An SU(N) antiferromagnet on an open ladder of four rungs

Each site has one of N colours A, B, …, and Pᵢⱼ swaps two sites. Enclose the lowest eigenvalue E₀ of
  (a) H = P₁₂ + 3P₁₃ + 3P₂₄ + 3P₃₄ + P₃₅ + P₄₆ + 3P₅₆ + 3P₅₇ + 3P₆₈ + P₇₈, with N = 4
  (b) H = 3P₁₂ + P₁₃ + P₂₄ + P₃₄ + P₃₅ + P₄₆ + P₅₆ + 3P₅₇ + 3P₆₈ + P₇₈, with N = 3
  (c) H = 4P₁₂ + 3P₁₃ + 3P₂₄ + 4P₃₄ + 4P₃₅ + 4P₄₆ + 4P₅₆ + 3P₅₇ + 3P₆₈ + 4P₇₈, with N = 3
  (d) H = 4P₁₂ + P₁₃ + P₂₄ + 2P₃₄ + 4P₃₅ + 4P₄₆ + 2P₅₆ + P₅₇ + P₆₈ + 4P₇₈, with N = 4

Bounds are rounded outwards (lower ones down, upper ones up). Percentages come from the rounded numbers as printed.

(a) Each swap is ±1, so E₀ ≥ −22. A group of sites is classified by Young diagrams of at most N rows, written by their row lengths. The sum of the swaps of a new site with the group equals the content of the new box, its column minus its row (Jucys and Murphy). Too few colours forbid the lowest contents. The swaps of two new sites with a group add up to their two contents minus their own swap, which must be 1 if their boxes share a row and −1 if they share a column. Split H into the left sides of
  P₁₂ + P₁₃ + P₂₄ + P₃₄ ≥ −4: adding 1 and 4 to {2, 3} gives at least −2 − 3 + 1 from (1, 1), −1 + 0 − 1 from (2)
  P₃₄ + P₃₅ + P₄₆ + P₅₆ ≥ −4: adding 3 and 6 to {4, 5} gives at least −2 − 3 + 1 from (1, 1), −1 + 0 − 1 from (2)
  P₅₆ + P₅₇ + P₆₈ + P₇₈ ≥ −4: adding 5 and 8 to {6, 7} gives at least −2 − 3 + 1 from (1, 1), −1 + 0 − 1 from (2)
  2P₁₃ + 2P₂₄ + P₃₄ + P₅₆ + 2P₅₇ + 2P₆₈ ≥ −10
The shared terms add up: 2 + 1 = 3 for P₁₃, P₂₄, P₅₇, P₆₈; 1 + 1 + 1 = 3 for P₃₄, P₅₆. So E₀ ≥ −22.

For an upper bound, take the antisymmetric states of colours ABCD on sites 1, 2, 3 and 4; ABCD on sites 5, 6, 7 and 8. A swap is −1 within a group, and between groups its mean is the chance that the two colours agree. So ⟨H⟩ = −1 + 3·(−1) + 3·(−1) + 3·(−1) + 1/4 + 1/4 + 3·(−1) + 3·(−1) + 3·(−1) − 1 = −39/2 = −19.5.

Hence −22 ≤ E₀ ≤ −19.5, a gap of 10% of the trial energy's depth below the spectrum's mean (at 11/2).

(b) Each swap is ±1, so E₀ ≥ −16. Split H into the left sides of
  P₁₂ + P₁₃ + P₂₄ + P₃₄ ≥ −2: adding 1 and 4 to {2, 3} gives at least 1 − 2 − 1 from (1, 1), −1 + 0 − 1 from (2)
  P₅₆ + P₅₇ + P₆₈ + P₇₈ ≥ −2: adding 5 and 8 to {6, 7} gives at least 1 − 2 − 1 from (1, 1), −1 + 0 − 1 from (2)
  2P₁₂ + P₃₅ + P₄₆ + 2P₅₇ + 2P₆₈ ≥ −8
Here 2 + 1 = 3 for P₁₂, P₅₇, P₆₈. So E₀ ≥ −12.

For an upper bound, take the antisymmetric states of colours ABC on sites 1, 2 and 3; ABC on sites 4, 6 and 8; AC on sites 5 and 7. So ⟨H⟩ = 3·(−1) − 1 + 1/3 + 1/3 + 1/3 − 1 + 1/3 + 3·(−1) + 3·(−1) + 1/3 = −28/3 ≤ −9.3333.

Hence −12 ≤ E₀ ≤ −9.3333, a gap of 18% of the trial energy's depth below the spectrum's mean (at 16/3). Numerically (uncertified) E₀ ≈ −10.5687, so the lower bound has 54% of the slack.

(c) Each swap is ±1, so E₀ ≥ −36. Split H into the left sides of
  3(P₁₂ + P₁₃ + P₂₄ + P₃₄) ≥ −6: adding 1 and 4 to {2, 3} gives at least 1 − 2 − 1 from (1, 1), −1 + 0 − 1 from (2)
  P₃₄ + P₃₅ + P₄₆ + P₅₆ ≥ −2: adding 3 and 6 to {4, 5} gives at least 1 − 2 − 1 from (1, 1), −1 + 0 − 1 from (2)
  3(P₅₆ + P₅₇ + P₆₈ + P₇₈) ≥ −6: adding 5 and 8 to {6, 7} gives at least 1 − 2 − 1 from (1, 1), −1 + 0 − 1 from (2)
  P₁₂ + 3P₃₅ + 3P₄₆ + P₇₈ ≥ −8
Here 1 + 3 = 4 for P₁₂, P₇₈, P₅₆; 3 + 1 = 4 for P₃₅, P₄₆, P₃₄. So E₀ ≥ −22.

For an upper bound, take the antisymmetric states of colours ABC on sites 1, 2 and 3; ABC on sites 4, 5 and 6; AB on sites 7 and 8. So ⟨H⟩ = 4·(−1) + 3·(−1) + 3·(1/3) + 4·(1/3) + 4·(1/3) + 4·(−1) + 4·(−1) + 3·(1/3) + 3·(1/3) + 4·(−1) = −40/3 ≤ −13.3333.

Hence −22 ≤ E₀ ≤ −13.3333, a gap of 34% of the trial energy's depth below the spectrum's mean (at 12). Numerically E₀ ≈ −18.5382, so the upper bound has 60% of the slack.

(d) Each swap is ±1, so E₀ ≥ −24. Split H into the left sides of
  P₁₂ + P₁₃ + P₂₄ + P₃₄ ≥ −4: adding 1 and 4 to {2, 3} gives at least −2 − 3 + 1 from (1, 1), −1 + 0 − 1 from (2)
  P₃₄ + P₃₅ + P₄₆ + P₅₆ ≥ −4: adding 3 and 6 to {4, 5} gives at least −2 − 3 + 1 from (1, 1), −1 + 0 − 1 from (2)
  P₅₆ + P₅₇ + P₆₈ + P₇₈ ≥ −4: adding 5 and 8 to {6, 7} gives at least −2 − 3 + 1 from (1, 1), −1 + 0 − 1 from (2)
  3P₁₂ + 3P₃₅ + 3P₄₆ + 3P₇₈ ≥ −12
Here 3 + 1 = 4 for P₁₂, P₃₅, P₄₆, P₇₈; 1 + 1 = 2 for P₃₄, P₅₆. So E₀ ≥ −24.

For an upper bound, take the antisymmetric states of colours AB on sites 1 and 2; ABCD on sites 3, 4, 5 and 6; CD on sites 7 and 8. So ⟨H⟩ = 4·(−1) + 1/4 + 1/4 + 2·(−1) + 4·(−1) + 4·(−1) + 2·(−1) + 1/4 + 1/4 + 4·(−1) = −19.

Hence −24 ≤ E₀ ≤ −19, a gap of 20% of the trial energy's depth below the spectrum's mean (at 6).